Zero-point energy of ¹⁹⁷Au¹²⁷I from local energies

The ¹Σ⁺ state of ¹⁹⁷Au¹²⁷I, not rotating, is modelled in cm⁻¹ on the whole line by

H = −0.4915 d²/dx² + V, V = 21100y² + 1300y⁴, y = 1 − e⁻ˣ < 1.

Here x = 1.5(r − 2.511) for a bond length r in Å, and the reduced mass 77.179 u gives the kinetic coefficient K = 0.4915. V was fitted to CCSD(T)/def2-TZVPP energies from 2.34 to 2.81 Å (rms error 0.4 cm⁻¹ about its unrounded minimum) and made to keep a single well outside that range; the rounded numbers define H.

Enclose the lowest eigenvalue E₀, and test the spectroscopic formulas for ¹⁹⁷Au¹²⁷I against it. All claims are about this model, not about experiment.

Bounds, including any figure marked "at least", are rounded outwards (lower ones down, upper ones up). Slacks and percentages come from the printed numbers.

Expanding, V = 21100(x² − x³ + 0.6449x⁴ + …). Perturbation theory then gives levels Y₀₀ + ωₑ(v + ½) − ωₑxₑ(v + ½)², with ωₑ = 2√(0.4915·21100) = 203.6727768, ωₑxₑ = 0.4460770 and Dunham's constant Y₀₀ = 0.0113557.

A Morse curve D(y − η)² has levels (2v + 1)√(KD)(1 − η) − K(v + ½)². With D = 21106 and η = 0, V minus that curve is about −6y² + 1300y⁴, which is at least −0.007 (lowest at y = 0.048). So

E₀ ≥ √(0.4915·21106) − 0.4915/4 − 0.007 ≥ 101.720.

For A = d/dx + W(y), H = K A†A + U with U = V − KW² + K(1 − y)dW/dy, so E₀ ≥ min U. A linear W repeats the Morse comparison. A term wy² in W keeps U bounded below for |w| < √(1300/0.4915) = 51.4. Take

W = −0.5 + 207.23y,
U ≈ 101.7307 − 7.11y² + 1300y⁴.

U has minima 101.7209 at y = −0.052 and 101.7209 at y = 0.052, so E₀ ≥ 101.720. That is no real gain over the Morse bound. It is still 0.016 under the best upper bound below, 101.7361766. In an uncertified grid solution the discarded K⟨A†A⟩ accounts for under 10⁻⁵ cm⁻¹, and the rest is the mean of U above the bound.

From above, take φ = exp(−206.8x − 207.3e⁻ˣ). Integrating by parts, 414.6⟨yⁿ⁺¹⟩ = (1 − n)⟨yⁿ⟩ + n⟨yⁿ⁻¹⟩, so ⟨y⟩ = 0.002412, ⟨y²⟩ = 0.002411963338, ⟨y³⟩ = 5.818×10⁻⁶ and ⟨y⁴⟩ = 1.742464×10⁻⁵. The kinetic energy is 0.4915·206.8/2, and

E₀ ≤ ⟨H⟩ ≈ 50.82110000 + 50.89242644 + 0.02265203, at most 101.7361785.

The local energy Hφ/φ ≈ 101.765 − 21.37y² + 1300y⁴ has variance σ² = 0.0015118. Also V ≥ 21100y², which puts E₁ above 304.4. Temple's inequality, E₀ ≥ ⟨H⟩ − σ²/(E₁ − ⟨H⟩), then lowers ⟨H⟩ by 0.0015118/(304.4 − 101.7361785) ≈ 0.00000746, to E₀ ≥ 101.7361710.

Now multiply φ by a polynomial F(y). Any positive ψ gives Barta's bound E₀ ≥ min Hψ/ψ, which is the factorization with W = −ψ′/ψ; a linear program chooses F for it. Temple's bound uses the F of lowest energy (Ritz's). Each slack is the distance below 101.7361766, relative to the anharmonic shift |E₀ − ωₑ/2| = 0.100.

degree ≤ | Barta | slack | Temple | slack | Ritz (upper) | time
0 | 101.677 | 59% | 101.7361710 | 0.0056% | 101.7361785 | 100 ms
2 | 101.720 | 16% | 101.7361711 | 0.0055% | 101.7361783 | 400 ms
4 | 101.721 | 15% | 101.7361764 | 0.00020% | 101.7361766 | 500 ms
6 | 101.73589 | 0.29% | 101.7361765 | 0.00010% | 101.7361766 | 700 ms
8 | 101.7361716 | 0.0050% | 101.7361765 | 0.00010% | 101.7361766 | 2.5 s

Barta's certificate for degree ≤ 4 is F = 1 + 0.0001y + 0.038y² + 0.04y³ + 0.005y⁴. Its local energy dips to 101.7214 at y = −0.049 and 101.7211 at y = 0.046, while φ has an rms width of 0.049 in y. Sturm's theorem shows that neither F nor (H − 101.721)(Fφ)/φ has a root with y ≤ 1.

Barta's bound passes Temple's for φ alone at degree 8. For ¹⁹⁷Au¹²⁷I the best enclosure is 101.7361765 ≤ E₀ ≤ 101.7361766 cm⁻¹. Hence ωₑ/2 = 101.836 is too high by at least 0.099, ωₑ/2 − ωₑxₑ/4 = 101.7249 is too low by at least 0.011 and ωₑ/2 − ωₑxₑ/4 + Y₀₀ = 101.7362249 is too high by at least 4.8×10⁻⁵.

Gaps and ratios use the printed bounds unless stated. Intermediate decimals and uncertified values are each rounded from full precision. The final lower bound is the table's at degree 6, and the worked certificates are lower rungs.